Anharmonic zero-point energy of OI₂

In dimensionless normal coordinates q ∈ ℝ³, without rotational and Coriolis terms, model OI₂ by H = Σωᵢ(pᵢ² + qᵢ²)/2 + V₃ + V₄ + 0.005Σqᵢ⁶, with pᵢ = −i∂ᵢ. In cm⁻¹, ω₁ = 605 (O–I stretch), ω₂ = 449 (O–I stretch) and ω₃ = 126 (bend), and

V₃ = −74q₁²q₂ − 13q₁²q₃ − 4.5q₂³ − 17q₂²q₃,
V₄ = 0.59q₁⁴ + 7.3q₁²q₂² − q₁²q₃² − 0.45q₂⁴ + 0.12q₂²q₃² + 0.078q₃⁴.

These are the leading terms, rounded, of a fit to B3LYP/def2-TZVPP gradients, and the sextic wall is added by hand. Bound the lowest eigenvalue E. All claims are about this model, not about experiment.

Bounds, including any figure marked "at least", are rounded outwards (lower ones down, upper ones up), and the threshold for t is rounded up. Widths and percentages come from the printed numbers.

The wall is needed. Without it, the potential along q = t(0, 1, 0) is 224.5t² − 4.5t³ − 0.45t⁴, negative beyond t = 17.9, so a wave packet moved out there has arbitrarily low energy.

The harmonic ground state has energy 590, plus ¾(0.59 − 0.45 + 0.078) + ¼(7.3 − 1 + 0.12) = 1.7685 from V₄ and 0.028125 from the wall. So E ≤ 591.796625. At second order, V₃'s mean slopes lower this by 43.75²/898 + 15²/252 = 3.02433, and its three-quantum states by 0.93865 (0.82520 from q₁²q₂). The result, 587.83365, is no bound.

For polynomials Wᵢ(q), ‖(∂ᵢ + Wᵢ)ψ‖² ≥ 0 says that pᵢ² ≥ ∂ᵢWᵢ − Wᵢ². So E ≥ L if the potential plus Σωᵢ(∂ᵢWᵢ − Wᵢ²)/2 − L is a sum of squares. A semidefinite program finds W and Gram matrices of sizes 13 and 7, which are then made exact and checked. The slack is the distance from L to the best upper bound, 587.826, relative to the 3.97 by which the harmonic state lies above that.

terms in Wᵢ | coefficients | L | slack | time
linear | 7 | 360.9 | 5720% | 100 ms
linear, and qᵢ², qᵢ³ | 12 | 474.0 | 2870% | 100 ms
any quadratic (without qᵢ³) | 17 | 576.3 | 290% | 100 ms
cubic in qᵢ and one other mode | 30 | 587.34 | 12% | 100 ms
any cubic | 33 | 587.47 | 9.0% | 100 ms

Ritz's method gives E ≤ 588.78 with up to 2 quanta (10 states), 587.830 with up to 4 quanta (35 states) and 587.826 with up to 6 quanta (84 states). Up to 14 quanta change none of these digits.

The last certificate's largest terms are

W₁ ≈ q₁ − 0.102q₁q₂ − 0.008q₁q₃ + 0.001q₁q₂² − 0.001q₁q₃²
W₂ ≈ 0.997q₂ − 0.08 − 0.026q₁² − 0.02q₂q₃ − 0.01q₂²
W₃ ≈ 0.998q₃ − 0.067q₁² − 0.063q₂² − 0.056 − 0.01q₁²q₂

To first order, −74q₁²q₂ calls for 2·(−74)/1659 = −0.089 as the coefficient of q₁q₂ in W₁; the optimum has −0.10. The dual program is a relaxation: it minimizes the energy over moments of q that obey just these inequalities. The next table gives the fall in L when one Wᵢ alone is kept linear, and uncertified moments for linear W / cubic W / the best Ritz state.

mode | loss | ⟨q⟩ | ⟨q²⟩ | ⟨q⁴⟩
1 (605) | 110 | 0 | 0.913 / 0.507 / 0.507 | 63.06 / 0.57 / 0.77
2 (449) | 46 | 0.034 / 0.099 / 0.098 | 0.734 / 0.515 / 0.514 | 31.92 / 0.69 / 0.80
3 (126) | 0.15 | 0.121 / 0.122 / 0.122 | 1.232 / 0.516 / 0.516 | 81.01 / 0.80 / 0.80

Of the first row's slack, the second row (one-mode terms) removes 50%, and the fourth (those and pairs of modes) 99.79%. For this model of OI₂, 587.47 ≤ E ≤ 587.826, a width of 0.061% of E. The harmonic value 590 is too high by at least 2.1, and the second-order one is too high by at least 0.0076. With the wall raised from 0.005, the same methods give [587.68, 587.89] (width 0.21) at 0.015 and [587.90, 588.10] (width 0.20) at 0.05.

Gaps and ratios use the printed bounds unless stated. Intermediate decimals and uncertified values are each rounded from full precision, but the second-order result uses the printed terms. The final lower bound is the row 'any cubic', and needs its whole certificate, not just the terms printed.